# A lower bound for every wave function made of electron pairs in fixed orbitals: one C–H σ bond and one C–O σ bond of dimethylformamide

Dimethylformamide (C₃H₇NO, SMILES CN(C)C=O, with its heavy atoms numbered from the left). Bond lengths in Å: C4–O 1.21; C4–H12 1.11. We keep 4 electrons in 4 localized RHF/6-31G orbitals, and freeze the other 36. Filled in the mean field: 1 = σ(C4–H12), 2 = σ(C4–O). Empty: 3 = σ*(C4–O), 4 = σ*(C4–H12).

H = Σ h_pq E_pq + ½ Σ (pq|rs) (E_pq E_rs − δ_qr E_ps), where E_pq = a†_p↑ a_q↑ + a†_p↓ a_q↓. It is defined by these rounded integrals, in units of 10 millihartree, with h_pq = h_qp and (pq|rs) = (qp|rs) = (rs|pq). Any others are zero.
h11 = −225, h22 = −294, h33 = −134, h44 = −136, h12 = −11, h13 = −5, h14 = −22, h23 = −5, h24 = −2, h34 = −7
(11|11) = 70, (11|22) = 41, (11|33) = 43, (11|44) = 64, (22|22) = 90, (22|33) = 77, (22|44) = 43, (33|33) = 71, (33|44) = 45, (44|44) = 64
(12|12) = 1, (13|13) = 2, (14|14) = 16, (23|23) = 18, (24|24) = 1, (34|34) = 2
(11|12) = 2, (11|13) = −1, (11|14) = 2, (11|23) = 8, (11|24) = 2, (11|34) = 1, (22|13) = 4, (22|14) = 11, (22|23) = −9, (22|24) = −1, (33|13) = 3, (33|14) = 11, (33|23) = −6, (33|24) = −1, (33|34) = −1, (44|12) = 1, (44|13) = −1, (44|23) = 7, (44|24) = 1, (44|34) = 1
(12|13) = 1, (12|14) = 1, (12|23) = 1, (12|24) = 1, (12|34) = 1, (13|14) = 1, (13|23) = −1, (13|24) = 1, (13|34) = 2, (14|23) = 3, (14|34) = −1, (23|34) = −1, (24|34) = 1

Proved bounds are rounded outwards, the gaps between them come from the printed numbers, and a number after “at most” is rounded up. Means, estimates and other approximate numbers below are rounded one at a time, so a list of them can miss its exact total in the last digit, and one that shows as zero may just be small.

Let E be the lowest energy of 4 electrons among states in which each of these orbitals is either empty or doubly occupied (seniority zero). They include perfect pairing, the antisymmetrized geminal power and pair coupled cluster in these orbitals, so a lower bound on E limits the expectation value of H in any of those wave functions.

## Pairs as hard-core bosons

Let b_p = a_p↓ a_p↑ and N_p = b_p†b_p, which is 0 or 1. The b of different orbitals commute, and b_p b_p† = 1 − N_p. On these states
H = Σ_p (2 h_pp + (pp|pp)) N_p + Σ_{p<q} (4 (pp|qq) − 2 K_pq) N_p N_q + Σ_{p<q} K_pq (b_p†b_q + b_q†b_p),
with K_pq = (pq|pq). Count departures from the mean-field state Φ by x_i = 1 − N_i for its filled orbitals and x_a = N_a for its empty ones. Then the first two sums are
D = −716 + 218 x1 + 336 x2 + 243 x3 + 186 x4 + 162 x1x2 − 168 x1x3 − 224 x1x4 − 272 x2x3 − 170 x2x4 + 176 x3x4

## A trial state

Moving a pair from i to a raises D by some Δ. If that were the only excitation, it would have the amplitude −t, with t = K/(Δ/2 + √(Δ²/4 + K²)), and would lower the energy by K t. These are the main ones.

| i → a | K | Δ | t | K t |
| --- | --- | --- | --- | --- |
| 1 → 3 | 2 | 293 | 0.007 | 0.01 |
| 1 → 4 | 16 | 180 | 0.088 | 1.41 |
| 2 → 3 | 18 | 307 | 0.0584 | 1.05 |
| 2 → 4 | 1 | 352 | 0.003 | 0.00 |

Tuning the amplitudes numerically for the lowest energy gives
ψ = exp(−0.01 b3†b1 − 0.09 b4†b1 − 0.06 b3†b2) Φ.
Summing exactly over its 5 configurations gives ⟨x⟩ ≈ (0.008, 0.004, 0.004, 0.008). D has the mean −713.42 and the hops −5.04, both rounded up, so E ≤ −718.46.

## A nearly linear bound on D

The squares will need a positive multiple of each x, so first get rid of most of D's products. They are large, but they are nearly those of the square of the total charge. With y_i = −x_i and y_a = x_a, the sum Σ y is zero, so we may subtract (Σ λ_p y_p)(Σ y). That takes λ_p + λ_q from the coefficient of each y_p y_q, and λ_p from that of x_p, as x² = x. If every y_p y_q had the same coefficient, taking each λ to be half of it would remove them all. In general we tune the λ numerically for the best final bound, together with the bounds on the products that remain. That tuning allows the square of any combination of the b, or of the b†, and not only the simpler squares in the next section. Tuning the λ, with general squares and nothing rounded, reaches a lower bound of about −718.48 (computed, not proved). With
λ = (69, 93, 99, 77),
D = −716 + 149 x1 + 243 x2 + 144 x3 + 109 x4 − 78 x1x4 − 80 x2x3
Drop the positive products. Bound each negative one by its own x, using x_p (1 − x_q) ≥ 0:
−78 x1x4 ≥ −78 x4, −80 x2x3 ≥ −80 x2
That leaves
D ≥ −716 + 149 x1 + 163 x2 + 144 x3 + 31 x4

## Squares that vanish to first order

To first order in its amplitudes, a state like ψ is annihilated by B_i = b_i† + Σ_a t_ia b_a† and by B_a = b_a + Σ_i t_ia b_i. Subtract Σ z_p B_p†B_p from H. That removes the hop between i and a exactly if t_ia = K_ia/(z_i + z_a). The squares of the B also contain z_p x_p + r_p (1 − x_p), where r_p = Σ_q z_q t_pq², which we round up, and the r are what lowers the bound. A hop c between two filled or two empty orbitals becomes a square when |c| (x_p + x_q) is added, so that is taken from the x too. The z should be as large as all this allows. Subtracting μ Σ y trades the filled orbitals' coefficients against the empty ones'. The numerically tuned value μ = −60 leaves room for
z = (88.8, 102.8, 202.4, 89.7)
B1 = b1† + (2/291.2) b3† + (16/178.5) b4†
B2 = b2† + (18/305.2) b3† + (1/192.5) b4†
B3 = b3 + (2/291.2) b1 + (18/305.2) b2
B4 = b4 + (16/178.5) b1 + (1/192.5) b2

The squares' cross terms also change the hops between two filled or two empty orbitals, to c = K_pq − Σ_s z_s t_ps t_qs. The table below adds up their unrounded sizes for each orbital, and rounds up. The c are about
0.88 for 1–2, 1.91 for 3–4

| orbital | coefficient of x, with μ | z | r | sizes of its leftover hops | what is left |
| --- | --- | --- | --- | --- | --- |
| 1 | 89 | 88.8 | 0.731 | 0.88 | 0.051 |
| 2 | 103 | 102.8 | 0.707 | 0.88 | 0.027 |
| 3 | 204 | 202.4 | 0.362 | 1.92 | 0.042 |
| 4 | 91 | 89.7 | 0.717 | 1.92 | 0.097 |

No leftover is negative. Hence E ≥ −716 − 0.731 − 0.707 − 0.362 − 0.717 = −718.517.

The lower bound is at most 0.06 below the upper bound. Evaluating each nonnegative part in ψ shows where that slack lies.

| part | slack |
| --- | --- |
| the squares for the filled orbitals | 0.00 |
| the squares for the empty orbitals | 0.00 |
| the squares for the leftover hops | 0.04 |
| the products that were dropped or bounded | 0.00 |
| the leftover terms in x, and rounding | 0.00 |
| rounding of the total and of the rows above | 0.02 |

We also tried paying for the hops 1–2 and 3–4 with squares of B_p + B_q, for an estimated gain of up to 0.04. But rounding the new amplitudes left small hops that cost about 0.03, and in all the bound rose by only about 0.002, so we stay with the simpler proof.

## Testing a natural-orbital functional

Piris's functional PNOF7 prescribes the means of x_p x_q and b_p†b_q directly, without a wave function. Pair the orbitals as 1–4 and 2–3, and let φ_p = √(⟨x_p⟩(1 − ⟨x_p⟩)). The two orbitals of a pair are excited together, with ⟨b_i†b_a⟩ = −φ_i. Orbitals of different pairs are excited independently, and yet have ⟨b_p†b_q⟩ = −φ_p φ_q. With ⟨x⟩ = 0.008 and 0.004 for the pairs, which is near its minimum, and 0 for any other orbital, its energy is about −718.52. That is very close to the proved bound, so we draw no conclusion from it.

## Is the true ground state paired?

Now allow any state, and let E′ be the lowest energy of all. Diagonalizing numerically gives E′ ≈ −718.645. That is below the lower bound on E, which suggests that the answer is no, but isn't a proof.

H is small enough to diagonalize numerically, so we use the ground state and its energy to choose a short trial state, allowing up to six configurations and 20 determinants in all. For an upper bound, mix these configurations, where |↑2↓0⟩ means a†_1↑ a†_2↑ a†_2↓ a†_3↓ acting on the vacuum, and so on:
φ1 = |2200⟩
φ2 = |0202⟩
φ3 = |2020⟩
φ4 = |↑↑↓↓⟩ − 2|↑↓↑↓⟩ + |↑↓↓↑⟩ + |↓↑↑↓⟩ − 2|↓↑↓↑⟩ + |↓↓↑↑⟩
φ5 = |↑2↓0⟩ − |↓2↑0⟩
φ6 = |↑20↓⟩ − |↓20↑⟩
The determinant |2200⟩ has the energy −2·225 − 2·294 + 70 + 90 + 4·41 − 2·1 = −716. By the Slater–Condon rules, the lower triangle of ⟨φi|H + 716|φj⟩ is
φ1: 0
φ2: 16, 180
φ3: 18, 0, 307
φ4: 18, 12, 12, 3066
φ5: 2, −2, −2, −12, 242
φ6: 2, −2, 0, 0, −10, 206
Take ψ′ = 200 φ1 − 18 φ2 − 12 φ3 − φ4 − 2 φ5 − 2 φ6. Then ⟨ψ′|H + 716|ψ′⟩ = −104406 and ⟨ψ′|ψ′⟩ = 40496, so E′ ≤ −716 − 104406/40496 ≤ −718.57.

That is below the bound on E, so every paired wave function in these orbitals misses the true energy by at least 0.05.

## Result

So, rounding outwards, −718.52 ≤ E ≤ −718.46 is proved for this Hamiltonian. The window is 0.06 wide (about 0.60 millihartree), against the 2.46 by which the upper bound lies below the mean-field determinant. Diagonalizing in floating point gives E ≈ −718.48, which isn't part of the proof.

# The same method for one C–H σ bond and one C–O σ bond of dimethylformamide with its C4–O bond stretched to 1.80 Å

Dimethylformamide (C₃H₇NO, SMILES CN(C)C=O, with its heavy atoms numbered from the left), with its C4–O bond stretched from 1.21 to 1.80 Å. Bond lengths in Å: C4–H12 1.11. We keep 4 electrons in 4 localized RHF/6-31G orbitals, and freeze the other 36. Filled in the mean field: 1 = σ(C4–H12), 2 = σ(C4–O). Empty: 3 = σ*(C4–O), 4 = σ*(C4–H12).

H = Σ h_pq E_pq + ½ Σ (pq|rs) (E_pq E_rs − δ_qr E_ps), where E_pq = a†_p↑ a_q↑ + a†_p↓ a_q↓. It is defined by these rounded integrals, in units of 10 millihartree, with h_pq = h_qp and (pq|rs) = (qp|rs) = (rs|pq). Any others are zero.
h11 = −219, h22 = −195, h33 = −126, h44 = −131, h12 = −15, h14 = −19, h23 = −24, h24 = −4, h34 = −3
(11|11) = 69, (11|22) = 39, (11|33) = 32, (11|44) = 64, (22|22) = 61, (22|33) = 55, (22|44) = 40, (33|33) = 66, (33|44) = 33, (44|44) = 64
(12|12) = 2, (13|13) = 1, (14|14) = 16, (23|23) = 16, (24|24) = 2, (34|34) = 1
(11|12) = 3, (11|13) = −3, (11|14) = 1, (11|23) = 10, (11|24) = 3, (11|34) = 1, (22|12) = 1, (22|13) = 2, (22|14) = 10, (22|23) = 5, (22|24) = −1, (22|34) = −1, (33|12) = −1, (33|13) = 4, (33|14) = 7, (33|23) = −10, (33|24) = −1, (33|34) = −1, (44|12) = 2, (44|13) = −3, (44|14) = −1, (44|23) = 10, (44|24) = 2, (44|34) = 1
(12|13) = 1, (12|14) = 1, (12|23) = 2, (12|24) = 2, (12|34) = 1, (13|14) = 1, (13|23) = −2, (13|24) = 1, (13|34) = 1, (14|23) = 4, (14|34) = −2, (23|34) = −1, (24|34) = 2

Let E be the lowest energy of 4 electrons among states in which each of these orbitals is either empty or doubly occupied (seniority zero).

## Pairs as hard-core bosons

On these states
H = Σ_p (2 h_pp + (pp|pp)) N_p + Σ_{p<q} (4 (pp|qq) − 2 K_pq) N_p N_q + Σ_{p<q} K_pq (b_p†b_q + b_q†b_p),
with K_pq = (pq|pq). Count departures from the mean-field state Φ by x_i = 1 − N_i for its filled orbitals and x_a = N_a for its empty ones. Then the first two sums are
D = −546 + 217 x1 + 177 x2 + 128 x3 + 182 x4 + 152 x1x2 − 126 x1x3 − 224 x1x4 − 188 x2x3 − 156 x2x4 + 130 x3x4

## A trial state

| i → a | K | Δ | t | K t |
| --- | --- | --- | --- | --- |
| 1 → 3 | 1 | 219 | 0.0046 | 0.00 |
| 1 → 4 | 16 | 175 | 0.0907 | 1.45 |
| 2 → 3 | 16 | 117 | 0.1343 | 2.15 |
| 2 → 4 | 2 | 203 | 0.010 | 0.02 |

Tuning the amplitudes numerically for the lowest energy gives
ψ = exp(−0.09 b4†b1 − 0.13 b3†b2 − 0.01 b4†b2) Φ.
Summing exactly over its 5 configurations gives ⟨x⟩ ≈ (0.008, 0.017, 0.017, 0.008). D has the mean −542.6299 and the hops −6.9802, both rounded up, so E ≤ −549.61.

## A nearly linear bound on D

With y_i = −x_i and y_a = x_a, the sum Σ y is zero, so we may subtract (Σ λ_p y_p)(Σ y). Tuning the λ, with general squares and nothing rounded, reaches a lower bound of about −549.62 (computed, not proved). With
λ = (78, 74, 48, 82),
D = −546 + 139 x1 + 103 x2 + 80 x3 + 100 x4 − 64 x1x4 − 66 x2x3
Drop the positive products. Bound each negative one by its own x, using x_p (1 − x_q) ≥ 0:
−64 x1x4 ≥ −50 x1 − 14 x4, −66 x2x3 ≥ −14 x2 − 52 x3
That leaves
D ≥ −546 + 89 x1 + 89 x2 + 28 x3 + 86 x4

## Squares that vanish to first order

Subtract Σ z_p B_p†B_p from H. That removes the hop between i and a exactly if t_ia = K_ia/(z_i + z_a). The numerically tuned value μ = −30 leaves room for
z = (58.1, 58.2, 58.2, 115.6)
B1 = b1† + (1/116.3) b3† + (16/173.7) b4†
B2 = b2† + (16/116.4) b3† + (2/173.8) b4†
B3 = b3 + (1/116.3) b1 + (16/116.4) b2
B4 = b4 + (16/173.7) b1 + (2/173.8) b2

The squares' cross terms also change the hops between two filled or two empty orbitals, to c = K_pq − Σ_s z_s t_ps t_qs. The table below adds up their unrounded sizes for each orbital, and rounds up. The c are about
1.81 for 1–2, 0.86 for 3–4

| orbital | coefficient of x, with μ | z | r | sizes of its leftover hops | what is left |
| --- | --- | --- | --- | --- | --- |
| 1 | 59 | 58.1 | 0.986 | 1.81 | 0.076 |
| 2 | 59 | 58.2 | 1.115 | 1.81 | 0.105 |
| 3 | 58 | 58.2 | 1.104 | 0.87 | 0.034 |
| 4 | 116 | 115.6 | 0.501 | 0.87 | 0.031 |

No leftover is negative. Hence E ≥ −546 − 0.986 − 1.115 − 1.104 − 0.501 = −549.706.

The lower bound is at most 0.10 below the upper bound.

| part | slack |
| --- | --- |
| the squares for the filled orbitals | 0.01 |
| the squares for the empty orbitals | 0.01 |
| the squares for the leftover hops | 0.07 |
| the products that were dropped or bounded | 0.00 |
| the leftover terms in x, and rounding | 0.00 |
| rounding of the total and of the rows above | 0.01 |

## Putting the other hops to work

A hop K between two filled or two empty orbitals was paid for by the plain square of b_p + b_q or its adjoint, which doesn't vanish on ψ. Use the square of B_p + B_q instead. It pays for part of the main hops as well, and should win back up to about K Σ_s (t_ps + t_qs)².

| hop | K | estimated gain |
| --- | --- | --- |
| 1–2 | 2 | 0.06 |
| 3–4 | 1 | 0.03 |

Do this for 1–2 and 3–4. So subtract Σ Z_pq B_p†B_q, where the matrix Z has z on its diagonal and these K off it, and is positive definite. The amplitudes must now solve Σ_j Z_ij t_ja + Σ_b t_ib Z_ba = K_ia, and r_p = Σ t_pq Z_qs t_sp. With μ = −30, take
z = (59.7, 59.9, 58.9, 116.3)
B1 = b1† + 0.0054 b3† + 0.0908 b4†
B2 = b2† + 0.1345 b3† + 0.0096 b4†
B3 = b3 + 0.0054 b1 + 0.1345 b2
B4 = b4 + 0.0908 b1 + 0.0096 b2

The squares' cross terms also change the hops between two filled or two empty orbitals, to c = K_pq − Z_pq − Σ t_ps Z_su t_uq. The table below adds up their unrounded sizes for each orbital, and rounds up. The c are about
−0.16 for 1–2, −0.13 for 3–4

| orbital | coefficient of x, with μ | z | r | sizes of its leftover hops | what is left |
| --- | --- | --- | --- | --- | --- |
| 1 | 59 | 59.7 | 0.962 | 0.16 | 0.102 |
| 2 | 59 | 59.9 | 1.079 | 0.16 | 0.019 |
| 3 | 58 | 58.9 | 1.089 | 0.14 | 0.049 |
| 4 | 116 | 116.3 | 0.502 | 0.14 | 0.062 |

No leftover is negative. Rounding the amplitudes leaves hops between filled and empty orbitals whose sizes add up to at most 0.015. Hence E ≥ −546 − 0.962 − 1.079 − 1.089 − 0.502 − 0.015 = −549.647.

The lower bound is at most 0.04 below the upper bound.

| part | slack |
| --- | --- |
| the squares for the filled orbitals | 0.00 |
| the squares for the empty orbitals | 0.00 |
| the squares for the leftover hops | 0.01 |
| the products that were dropped or bounded | 0.00 |
| the leftover terms in x, and rounding | 0.02 |
| rounding of the total and of the rows above | 0.01 |

## Testing a natural-orbital functional

Piris's functional PNOF7 prescribes the means of x_p x_q and b_p†b_q directly, without a wave function. Pair the orbitals as 1–4 and 2–3, and let φ_p = √(⟨x_p⟩(1 − ⟨x_p⟩)). With ⟨x⟩ = 0.009 and 0.019 for the pairs, which is near its minimum, and 0 for any other orbital, its energy is about −549.75. That is below the bound, so no paired state has these means, and some part of the proof must be negative for them.

| part | value for PNOF7 |
| --- | --- |
| the squares for the filled orbitals | −0.08 |
| the squares for the empty orbitals | −0.06 |
| the squares for the leftover hops | 0.02 |
| the products that were dropped or bounded | 0.00 |
| the leftover terms in x, and rounding | 0.02 |

## Is the true ground state paired?

Now allow any state, and let E′ be the lowest energy of all. Diagonalizing numerically gives E′ ≈ −550.215. That is below the lower bound on E, which suggests that the answer is no, but isn't a proof.

H is small enough to diagonalize numerically, so we use the ground state and its energy to choose a short trial state, allowing up to six configurations and 20 determinants in all. For an upper bound, mix these configurations, where |↑↓20⟩ means a†_1↑ a†_2↓ a†_3↑ a†_3↓ acting on the vacuum, and so on:
φ1 = |2200⟩
φ2 = |2020⟩
φ3 = |0202⟩
φ4 = |↑↑↓↓⟩ − 2|↑↓↑↓⟩ + |↑↓↓↑⟩ + |↓↑↑↓⟩ − 2|↓↑↓↑⟩ + |↓↓↑↑⟩
φ5 = |↑↓20⟩ − |↓↑20⟩
φ6 = |2↑↓0⟩ − |2↓↑0⟩
The determinant |2200⟩ has the energy −2·219 − 2·195 + 69 + 61 + 4·39 − 2·2 = −546. By the Slater–Condon rules, the lower triangle of ⟨φi|H + 546|φj⟩ is
φ1: 0
φ2: 16, 117
φ3: 16, 0, 175
φ4: 24, 18, 18, 1830
φ5: 4, −24, 0, 24, 288
φ6: 0, −30, 0, −18, 2, 132
Take ψ′ = 100 φ1 − 14 φ2 − 9 φ3 − φ4 − 2 φ5 − 3 φ6. Then ⟨ψ′|H + 546|ψ′⟩ = −41747 and ⟨ψ′|ψ′⟩ = 10315, so E′ ≤ −546 − 41747/10315 ≤ −550.04.

That is below the bound on E, so every paired wave function in these orbitals misses the true energy by at least 0.39.

## Result

So, rounding outwards, −549.65 ≤ E ≤ −549.61 is proved for this Hamiltonian. The window is 0.04 wide (about 0.40 millihartree), against the 3.61 by which the upper bound lies below the mean-field determinant. Diagonalizing in floating point gives E ≈ −549.61, which isn't part of the proof.

# The same method for 4 electrons in 4 orbitals of dimethylformamide with its C4–O bond stretched to 2.55 Å

Dimethylformamide (C₃H₇NO, SMILES CN(C)C=O, with its heavy atoms numbered from the left), with its C4–O bond stretched from 1.21 to 2.55 Å. Bond lengths in Å: C4–H12 1.11. We keep 4 electrons in 4 localized RHF/6-31G orbitals, and freeze the other 36. Filled in the mean field: 1 = σ(C4–H12), 2 = sp(C4). Empty: 3 = p(O), 4 = σ*(C4–H12).

H = Σ h_pq E_pq + ½ Σ (pq|rs) (E_pq E_rs − δ_qr E_ps), where E_pq = a†_p↑ a_q↑ + a†_p↓ a_q↓. It is defined by these rounded integrals, in units of 10 millihartree, with h_pq = h_qp and (pq|rs) = (qp|rs) = (rs|pq). Any others are zero.
h11 = −218, h22 = −184, h33 = −86, h44 = −132, h12 = −16, h13 = 3, h14 = −19, h23 = −22, h24 = −5, h34 = −2
(11|11) = 69, (11|22) = 41, (11|33) = 20, (11|44) = 64, (22|22) = 61, (22|33) = 32, (22|44) = 43, (33|33) = 74, (33|44) = 21, (44|44) = 64
(12|12) = 2, (14|14) = 16, (23|23) = 6, (24|24) = 3
(11|12) = 2, (11|13) = −2, (11|23) = 7, (11|24) = 4, (11|34) = 1, (22|12) = 2, (22|14) = 10, (22|23) = 9, (22|24) = −1, (22|34) = −1, (33|13) = 3, (33|14) = 3, (33|23) = −11, (33|24) = −1, (44|12) = 2, (44|13) = −2, (44|14) = −1, (44|23) = 7, (44|24) = 3
(12|14) = 1, (12|23) = 1, (12|24) = 2, (12|34) = 1, (13|23) = −1, (14|23) = 3, (14|24) = −1, (14|34) = −1, (24|34) = 1

Let E be the lowest energy of 4 electrons among states in which each of these orbitals is either empty or doubly occupied (seniority zero).

## Pairs as hard-core bosons

On these states
H = Σ_p (2 h_pp + (pp|pp)) N_p + Σ_{p<q} (4 (pp|qq) − 2 K_pq) N_p N_q + Σ_{p<q} K_pq (b_p†b_q + b_q†b_p),
with K_pq = (pq|pq). Count departures from the mean-field state Φ by x_i = 1 − N_i for its filled orbitals and x_a = N_a for its empty ones. Then the first two sums are
D = −514 + 207 x1 + 147 x2 + 98 x3 + 190 x4 + 160 x1x2 − 80 x1x3 − 224 x1x4 − 116 x2x3 − 166 x2x4 + 84 x3x4

## A trial state

| i → a | K | Δ | t | K t |
| --- | --- | --- | --- | --- |
| 1 → 4 | 16 | 173 | 0.092 | 1.47 |
| 2 → 3 | 6 | 129 | 0.046 | 0.28 |
| 2 → 4 | 3 | 171 | 0.018 | 0.05 |

Tuning the amplitudes numerically for the lowest energy gives
ψ = exp(−0.09 b4†b1 − 0.05 b3†b2 − 0.02 b4†b2) Φ.
Summing exactly over its 5 configurations gives ⟨x⟩ ≈ (0.008, 0.003, 0.002, 0.008). D has the mean −512.22 and the hops −3.56, both rounded up, so E ≤ −515.78.

## A nearly linear bound on D

With y_i = −x_i and y_a = x_a, the sum Σ y is zero, so we may subtract (Σ λ_p y_p)(Σ y). Tuning the λ, with general squares and nothing rounded, reaches a lower bound of about −515.80 (computed, not proved). With
λ = (85, 75, −5, 91),
D = −514 + 122 x1 + 72 x2 + 103 x3 + 99 x4 − 48 x1x4 − 46 x2x3 − 2 x3x4
Drop the positive products. Bound each negative one by its own x, using x_p (1 − x_q) ≥ 0:
−48 x1x4 ≥ −48 x1, −46 x2x3 ≥ −46 x3, −2 x3x4 ≥ −2 x3
That leaves
D ≥ −514 + 74 x1 + 72 x2 + 55 x3 + 99 x4

## Squares that vanish to first order

Subtract Σ z_p B_p†B_p from H. That removes the hop between i and a exactly if t_ia = K_ia/(z_i + z_a). The numerically tuned value μ = −8 leaves room for
z = (65, 62.3, 63, 107.5)
B1 = b1† + (16/172.5) b4†
B2 = b2† + (6/125.3) b3† + (3/169.8) b4†
B3 = b3 + (6/125.3) b2
B4 = b4 + (16/172.5) b1 + (3/169.8) b2

The squares' cross terms also change the hops between two filled or two empty orbitals, to c = K_pq − Σ_s z_s t_ps t_qs. The table below adds up their unrounded sizes for each orbital, and rounds up. The c are about
1.82 for 1–2, −0.05 for 3–4

| orbital | coefficient of x, with μ | z | r | sizes of its leftover hops | what is left |
| --- | --- | --- | --- | --- | --- |
| 1 | 66 | 65 | 0.925 | 1.83 | 0.095 |
| 2 | 64 | 62.3 | 0.179 | 1.83 | 0.049 |
| 3 | 63 | 63 | 0.143 | 0.06 | 0.083 |
| 4 | 107 | 107.5 | 0.579 | 0.06 | 0.019 |

No leftover is negative. Hence E ≥ −514 − 0.925 − 0.179 − 0.143 − 0.579 = −515.826.

The lower bound is at most 0.05 below the upper bound.

| part | slack |
| --- | --- |
| the squares for the filled orbitals | 0.00 |
| the squares for the empty orbitals | 0.00 |
| the squares for the leftover hops | 0.03 |
| the products that were dropped or bounded | 0.00 |
| the leftover terms in x, and rounding | 0.00 |
| rounding of the total and of the rows above | 0.02 |

We also tried paying for the hop 1–2 with the square of B1 + B2, for an estimated gain of up to 0.029. But rounding the new amplitudes left small hops that cost about 0.018, and in all the bound rose by only about 0.005, so we stay with the simpler proof.

## Is the true ground state paired?

Now allow any state, and let E′ be the lowest energy of all. Diagonalizing numerically gives E′ ≈ −516.484. That is below the lower bound on E, which suggests that the answer is no, but isn't a proof.

H is small enough to diagonalize numerically, so we use the ground state and its energy to choose a short trial state, allowing up to six configurations and 20 determinants in all. For an upper bound, mix these configurations, where |2↑↓0⟩ means a†_1↑ a†_1↓ a†_2↑ a†_3↓ acting on the vacuum, and so on:
φ1 = |2200⟩
φ2 = |0202⟩
φ3 = |2020⟩
φ4 = |2↑↓0⟩ − |2↓↑0⟩
φ5 = |↑↑↓↓⟩ − |↑↓↑↓⟩ − |↓↑↓↑⟩ + |↓↓↑↑⟩
The determinant |2200⟩ has the energy −2·218 − 2·184 + 69 + 61 + 4·41 − 2·2 = −514. By the Slater–Condon rules, the lower triangle of ⟨φi|H + 514|φj⟩ is
φ1: 0
φ2: 16, 173
φ3: 6, 0, 129
φ4: 2, 0, −38, 70
φ5: 12, 10, 10, −28, 538
Take ψ′ = 50 φ1 − 5 φ2 − 3 φ3 − 3 φ4 − φ5. Then ⟨ψ′|H + 514|ψ′⟩ = −5638 and ⟨ψ′|ψ′⟩ = 2556, so E′ ≤ −514 − 5638/2556 ≤ −516.20.

That is below the bound on E, so every paired wave function in these orbitals misses the true energy by at least 0.37.

## Result

So, rounding outwards, −515.83 ≤ E ≤ −515.78 is proved for this Hamiltonian. The window is 0.05 wide (about 0.50 millihartree), against the 1.78 by which the upper bound lies below the mean-field determinant. Diagonalizing in floating point gives E ≈ −515.79, which isn't part of the proof.

# The same method for 6 electrons in 5 orbitals of oxirene

Oxirene (C₂H₂O, SMILES C1=CO1, with its heavy atoms numbered from the left). It lies in the yz plane. Bond lengths in Å: C1–C2 1.27; C2–O, C1–O 1.47. We keep 6 electrons in 5 localized RHF/cc-pVDZ orbitals, and freeze the other 16. Filled in the mean field: 1 = σ(C1–C2–O), 2 = sp(C1) − sp(C2) − py(O), 3 = px(O). Empty: 4 = σ*(C1–O), 5 = σ*(C2–O). Only h_pp and the Coulomb and exchange integrals are kept, as no others matter below.

H = Σ h_pq E_pq + ½ Σ (pq|rs) (E_pq E_rs − δ_qr E_ps), where E_pq = a†_p↑ a_q↑ + a†_p↓ a_q↓. It is defined by these rounded integrals, in units of 10 millihartree, with h_pq = h_qp and (pq|rs) = (qp|rs) = (rs|pq). Any others are zero.
h11 = −402, h22 = −350, h33 = −364, h44 = −266, h55 = −266
(11|11) = 73, (11|22) = 60, (11|33) = 60, (11|44) = 60, (11|55) = 60, (22|22) = 63, (22|33) = 62, (22|44) = 54, (22|55) = 54, (33|33) = 79, (33|44) = 54, (33|55) = 54, (44|44) = 64, (44|55) = 46, (55|55) = 64
(12|12) = 9, (13|13) = 5, (14|14) = 11, (15|15) = 11, (23|23) = 3, (24|24) = 8, (25|25) = 8, (34|34) = 2, (35|35) = 2, (45|45) = 2

Let E be the lowest energy of 6 electrons among states in which each of these orbitals is either empty or doubly occupied (seniority zero).

## Pairs as hard-core bosons

On these states
H = Σ_p (2 h_pp + (pp|pp)) N_p + Σ_{p<q} (4 (pp|qq) − 2 K_pq) N_p N_q + Σ_{p<q} K_pq (b_p†b_q + b_q†b_p),
with K_pq = (pq|pq). Count departures from the mean-field state Φ by x_i = 1 − N_i for its filled orbitals and x_a = N_a for its empty ones. Then the first two sums are
D = −1323 + 279 x1 + 173 x2 + 177 x3 + 162 x4 + 162 x5 + 222 x1x2 + 230 x1x3 − 218 x1x4 − 218 x1x5 + 242 x2x3 − 200 x2x4 − 200 x2x5 − 212 x3x4 − 212 x3x5 + 180 x4x5

## A trial state

| i → a | K | Δ | t | K t |
| --- | --- | --- | --- | --- |
| 1 → 4 | 11 | 223 | 0.049 | 0.54 |
| 1 → 5 | 11 | 223 | 0.049 | 0.54 |
| 2 → 4 | 8 | 135 | 0.059 | 0.47 |
| 2 → 5 | 8 | 135 | 0.059 | 0.47 |
| 3 → 4 | 2 | 127 | 0.016 | 0.03 |
| 3 → 5 | 2 | 127 | 0.016 | 0.03 |

Tuning the amplitudes numerically for the lowest energy gives
ψ = exp(−0.05 b4†b1 − 0.05 b5†b1 − 0.05 b4†b2 − 0.05 b5†b2 − 0.01 b4†b3 − 0.01 b5†b3) Φ.
Summing exactly over its 10 configurations gives ⟨x⟩ ≈ (0.005, 0.005, 0.000, 0.005, 0.005). D has the mean −1321.19 and the hops −3.73, both rounded up, so E ≤ −1324.92.

## A nearly linear bound on D

With y_i = −x_i and y_a = x_a, the sum Σ y is zero, so we may subtract (Σ λ_p y_p)(Σ y). Tuning the λ, with general squares and nothing rounded, reaches a lower bound of about −1325.03 (computed, not proved). With
λ = (112, 110, 122, 90, 90),
D = −1323 + 167 x1 + 63 x2 + 55 x3 + 72 x4 + 72 x5 − 4 x1x3 − 16 x1x4 − 16 x1x5 + 10 x2x3
Drop the positive products. Bound each negative one by its own x, using x_p (1 − x_q) ≥ 0:
−4 x1x3 ≥ −4 x3, −16 x1x4 ≥ −16 x1, −16 x1x5 ≥ −16 x1
That leaves
D ≥ −1323 + 135 x1 + 63 x2 + 51 x3 + 72 x4 + 72 x5

## Squares that vanish to first order

Subtract Σ z_p B_p†B_p from H. That removes the hop between i and a exactly if t_ia = K_ia/(z_i + z_a). The numerically tuned value μ = 14 leaves room for
z = (135.8, 66, 57.2, 57.4, 57.4)
B1 = b1† + (11/193.2) b4† + (11/193.2) b5†
B2 = b2† + (8/123.4) b4† + (8/123.4) b5†
B3 = b3† + (2/114.6) b4† + (2/114.6) b5†
B4 = b4 + (11/193.2) b1 + (8/123.4) b2 + (2/114.6) b3
B5 = b5 + (11/193.2) b1 + (8/123.4) b2 + (2/114.6) b3

The squares' cross terms also change the hops between two filled or two empty orbitals, to c = K_pq − Σ_s z_s t_ps t_qs. The table below adds up their unrounded sizes for each orbital, and rounds up. The c are about
8.58 for 1–2, 4.89 for 1–3, 2.87 for 2–3, 1.26 for 4–5

| orbital | coefficient of x, with μ | z | r | sizes of its leftover hops | what is left |
| --- | --- | --- | --- | --- | --- |
| 1 | 149 | 135.8 | 0.373 | 13.47 | 0.103 |
| 2 | 77 | 66 | 0.483 | 11.45 | 0.033 |
| 3 | 65 | 57.2 | 0.035 | 7.76 | 0.075 |
| 4 | 58 | 57.4 | 0.736 | 1.27 | 0.066 |
| 5 | 58 | 57.4 | 0.736 | 1.27 | 0.066 |

No leftover is negative. Hence E ≥ −1323 − 0.373 − 0.483 − 0.035 − 0.736 − 0.736 = −1325.363.

The lower bound is at most 0.45 below the upper bound.

| part | slack |
| --- | --- |
| the squares for the filled orbitals | 0.06 |
| the squares for the empty orbitals | 0.04 |
| the squares for the leftover hops | 0.25 |
| the products that were dropped or bounded | 0.08 |
| the leftover terms in x, and rounding | 0.00 |
| rounding of the total and of the rows above | 0.02 |

## Putting the other hops to work

A hop K between two filled or two empty orbitals was paid for by the plain square of b_p + b_q or its adjoint, which doesn't vanish on ψ. Use the square of B_p + B_q instead.

| hop | K | estimated gain |
| --- | --- | --- |
| 1–2 | 9 | 0.27 |
| 1–3 | 5 | 0.06 |
| 2–3 | 3 | 0.04 |
| 4–5 | 2 | 0.06 |

Do this for 1–2, 1–3, 2–3 and 4–5. So subtract Σ Z_pq B_p†B_q, where the matrix Z has z on its diagonal and these K off it, and is positive definite. The amplitudes must now solve Σ_j Z_ij t_ja + Σ_b t_ib Z_ba = K_ia, and r_p = Σ t_pq Z_qs t_sp. With μ = 11, take
z = (145.8, 73.9, 61.8, 60.9, 60.9)
B1 = b1† + 0.05 b4† + 0.05 b5†
B2 = b2† + 0.0549 b4† + 0.0549 b5†
B3 = b3† + 0.0127 b4† + 0.0127 b5†
B4 = b4 + 0.05 b1 + 0.0549 b2 + 0.0127 b3
B5 = b5 + 0.05 b1 + 0.0549 b2 + 0.0127 b3

The squares' cross terms also change the hops between two filled or two empty orbitals, to c = K_pq − Z_pq − Σ t_ps Z_su t_uq. The table below adds up their unrounded sizes for each orbital, and rounds up. The c are about
−0.35 for 1–2, −0.08 for 1–3, −0.09 for 2–3, −0.66 for 4–5

| orbital | coefficient of x, with μ | z | r | sizes of its leftover hops | what is left |
| --- | --- | --- | --- | --- | --- |
| 1 | 146 | 145.8 | 0.315 | 0.43 | 0.085 |
| 2 | 74 | 73.9 | 0.38 | 0.44 | 0.04 |
| 3 | 62 | 61.8 | 0.021 | 0.17 | 0.051 |
| 4 | 61 | 60.9 | 0.658 | 0.66 | 0.098 |
| 5 | 61 | 60.9 | 0.658 | 0.66 | 0.098 |

No leftover is negative. Rounding the amplitudes leaves hops between filled and empty orbitals whose sizes add up to at most 0.022. Hence E ≥ −1323 − 0.315 − 0.38 − 0.021 − 0.658 − 0.658 − 0.022 = −1325.054.

The lower bound is at most 0.14 below the upper bound.

| part | slack |
| --- | --- |
| the squares for the filled orbitals | 0.01 |
| the squares for the empty orbitals | 0.01 |
| the squares for the leftover hops | 0.00 |
| the products that were dropped or bounded | 0.08 |
| the leftover terms in x, and rounding | 0.03 |
| rounding of the total and of the rows above | 0.01 |

## Result

So, rounding outwards, −1325.06 ≤ E ≤ −1324.92 is proved for this Hamiltonian. The window is 0.14 wide (about 1.4 millihartree), against the 1.92 by which the upper bound lies below the mean-field determinant. Diagonalizing in floating point gives E ≈ −1324.94, which isn't part of the proof.